Forces and potentials from energy bounds for ¹A₁, ³B₂ and ¹B₂ in He₂H³⁺ (isosceles triangle with apex angle 90°, R = 2.5 bohr)

Two electrons move in the continuum around fixed nuclei: He(1) and He(2) are each a distance R from H, at an angle of 90°, where R = 2.5. In atomic units Ĥ = h₁ + h₂ + 1/r₁₂, with h = −∇²/2 − 2/r_He(1) − 1/r_H − 2/r_He(2). Energies omit the nuclear repulsion, 2·2/2.5 + 4/3.536 ≈ 2.731. The point group is C2v, with He(1) at (0, 1.77, −0.35), H at (0, 0, 1.41) and He(2) at (0, −1.77, −0.35). In each of the sectors ¹A₁ (totally symmetric), ³B₂ (transforming like y) and ¹B₂, the levels are E₀ ≤ E₁ ≤ …, with each multiplet counted once. What does an enclosure of E₀ prove about the exact state?

Bounds are rounded outwards (lower ones and ρ down, upper ones up), and the factor 2λ + 2c − s is rounded up. Relative widths come from the printed numbers.

Certified lower bounds on the levels of h include −3.0068 (1a₁), −2.9569 (1b₂), −2.0245 (2a₁) and −1.5434 (3a₁). Their sums bound the levels of Ĥ, as the repulsion is positive. Bazley's projection, 1/r₁₂ ≥ (Q r₁₂ Q)⁻¹ with Q spanned by the pairs of 25 orbitals, restores part of it:

sector | some low configurations without repulsion | Bazley's E₀ ≥ | Bazley's E₁ ≥
¹A₁ | (1a₁)² −6.0136, (1b₂)² −5.9138, 1a₁ 2a₁ −5.0313 | −5.6719 | −4.9858
³B₂ | 1a₁ 1b₂ −5.9637, 1b₂ 2a₁ −4.9814, 1b₂ 3a₁ −4.5003 | −5.6683 | −4.5794
¹B₂ | 1a₁ 1b₂ −5.9637, 1b₂ 2a₁ −4.9814, 1b₂ 3a₁ −4.5003 | −4.9904 | −4.5147

A normalized ψ of K correlated Gaussians has λ = ⟨Ĥ⟩ and r = (Ĥ − λ)ψ. Even with half its kinetic energy, h is certified to stay above −6. So with T the electrons' kinetic energy and any s > 0, Ĥ + c ≥ (T + s)/2 for c = 12 + s/2. Given ρ ≤ E₁ and μ ≥ ⟨r|(Ĥ + c)⁻¹|r⟩, the weighted Temple inequality bounds λ − E₀ by ε = μ(ρ + c)/(ρ − λ). Where Bazley's bound on E₀ is closer, ε is the distance to that. The part χ of ψ orthogonal to the exact state lies above ρ and has ⟨χ|Ĥ − E₀|χ⟩ ≤ ε, so ‖χ‖² ≤ b = ε/(ρ − λ) and ⟨χ|T|χ⟩ ≤ τ = 2ε + (2λ + 2c − s)b. By hydrogen's inequality ⟨χ|1/r|χ⟩ ≤ ‖χ‖‖∇χ‖, its 1/r₁₂ is at most √(bτ), and its Σ1/r over both electrons twice that. For an operator A ≥ 0, √⟨A⟩ obeys the triangle inequality, so the exact mean lies between the two values (√⟨ψ|A|ψ⟩ ± √⟨χ|A|χ⟩)², once the larger is divided by 1 − b. Each step is rounded outwards, with μ covering the rounding of λ, and each ± has one more unit in its last digit for the rounding of the root before it.

¹A₁ has ρ = −4.986, s = 2 and c = 13. Some smaller bases give:

K | λ | μ | ε | b | τ | √(T in ψ) ± √τ | exact T
32 | −5.66887 | 0.000247 | 0.00290 | 0.00425 | 0.0597 | 1.979 ± 0.246 | [3.0, 5.0]
64 | −5.668971 | 2.73×10⁻⁵ | 0.000321 | 0.000471 | 0.00661 | 1.9784 ± 0.0815 | [3.59, 4.25]
128 | −5.6689813 | 2.76×10⁻⁶ | 0.0000324 | 4.75×10⁻⁵ | 0.000667 | 1.9784 ± 0.0260 | [3.81, 4.02]

At K = 256 (51 s), λ = −5.66898210 and μ = 6.53×10⁻⁷. Rounding up, ε = 0.00000767, b = 0.00000767/0.68298210 = 1.13×10⁻⁵, τ = 2·0.00000767 + 12.67·1.13×10⁻⁵ = 0.000159 and √(bτ) = 4.24×10⁻⁵.

A | mean in ψ | its root ± √(bound in χ) | exact mean | relative width
T | 3.91401 | 1.9784 ± 0.0128 | [3.86, 3.97] | 2.8%
1/r₁₂ | 0.296664 | 0.54467 ± 0.00653 | [0.289, 0.304] | 5.1%
Σ1/r_He(1) | 2.261384 | 1.50379 ± 0.00922 | [2.233, 2.290] | 2.5%
Σ1/r_H | 0.834120 | 0.91330 ± 0.00922 | [0.817, 0.852] | 4.2%

³B₂ has ρ = −4.58, s = 2 and c = 13. Some smaller bases give:

K | λ | μ | ε | b | τ | √(T in ψ) ± √τ | exact T
16 | −5.66512 | 0.00111 | 0.00318 | 0.00294 | 0.0437 | 1.988 ± 0.211 | [3.1, 4.9]
32 | −5.66555 | 0.000154 | 0.00120 | 0.00111 | 0.0165 | 1.988 ± 0.130 | [3.4, 4.5]
64 | −5.665606 | 1.36×10⁻⁵ | 0.000106 | 9.77×10⁻⁵ | 0.00145 | 1.9877 ± 0.0382 | [3.80, 4.11]

At K = 128 (14 s), λ = −5.6656111 and μ = 1.51×10⁻⁶. Rounding up, ε = 0.0000118, b = 0.0000118/1.0856111 = 1.09×10⁻⁵, τ = 2·0.0000118 + 12.67·1.09×10⁻⁵ = 0.000162 and √(bτ) = 4.21×10⁻⁵.

A | mean in ψ | its root ± √(bound in χ) | exact mean | relative width
T | 3.95092 | 1.9877 ± 0.0129 | [3.89, 4.01] | 3.0%
1/r₁₂ | 0.293027 | 0.54132 ± 0.00650 | [0.286, 0.301] | 5.1%
Σ1/r_He(1) | 2.269797 | 1.50658 ± 0.00919 | [2.242, 2.298] | 2.5%
Σ1/r_H | 0.830369 | 0.91125 ± 0.00919 | [0.813, 0.848] | 4.2%

¹B₂ has ρ = −4.515, s = 2 and c = 13. Some smaller bases give:

K | λ | μ | ε | b | τ | √(T in ψ) ± √τ | exact T
32 | −4.9218 | 0.00134 | 0.0280 | 0.0689 | 1.04 | 1.67 ± 1.03 | [0.4, 7.9]
64 | −4.92239 | 0.000157 | 0.00327 | 0.00803 | 0.121 | 1.672 ± 0.349 | [1.7, 4.2]
128 | −4.922450 | 1.78×10⁻⁵ | 0.000371 | 0.000911 | 0.0137 | 1.672 ± 0.119 | [2.41, 3.22]

At K = 256 (48 s), λ = −4.9224557 and μ = 2.60×10⁻⁶. Rounding up, ε = 0.0000542, b = 0.0000542/0.4074557 = 0.000134, τ = 2·0.0000542 + 14.16·0.000134 = 0.00201 and √(bτ) = 0.000519.

A | mean in ψ | its root ± √(bound in χ) | exact mean | relative width
T | 2.79473 | 1.6717 ± 0.0450 | [2.64, 2.95] | 11%
1/r₁₂ | 0.83668 | 0.9147 ± 0.0229 | [0.795, 0.880] | 10%
Σ1/r_He(1) | 1.89150 | 1.3753 ± 0.0324 | [1.80, 1.99] | 10%
Σ1/r_H | 0.98787 | 0.9939 ± 0.0324 | [0.92, 1.06] | 14%

The total energy E is E₀ ∈ [λ − ε, λ] plus the centres' own [2.7313, 2.7314]. The virial theorem gives the force on a uniform stretch, −R dE/dR = E + ⟨T⟩:

state | E | E + ⟨T⟩ | dE/dR | the frame tends to
¹A₁ | [−2.9377, −2.9375] | [0.9223, 1.0325] | [−0.413, −0.368] | expand
³B₂ | [−2.9344, −2.9342] | [0.9556, 1.0758] | [−0.431, −0.382] | expand
¹B₂ | [−2.1913, −2.1910] | [0.4487, 0.7590] | [−0.31, −0.17] | expand

The exact means are ordered (with overlapping ones in braces) as follows.
T: ¹B₂ < {¹A₁, ³B₂}
1/r₁₂: {³B₂, ¹A₁} < ¹B₂
Σ1/r_He(1): ¹B₂ < {¹A₁, ³B₂}
Σ1/r_H: {³B₂, ¹A₁} < ¹B₂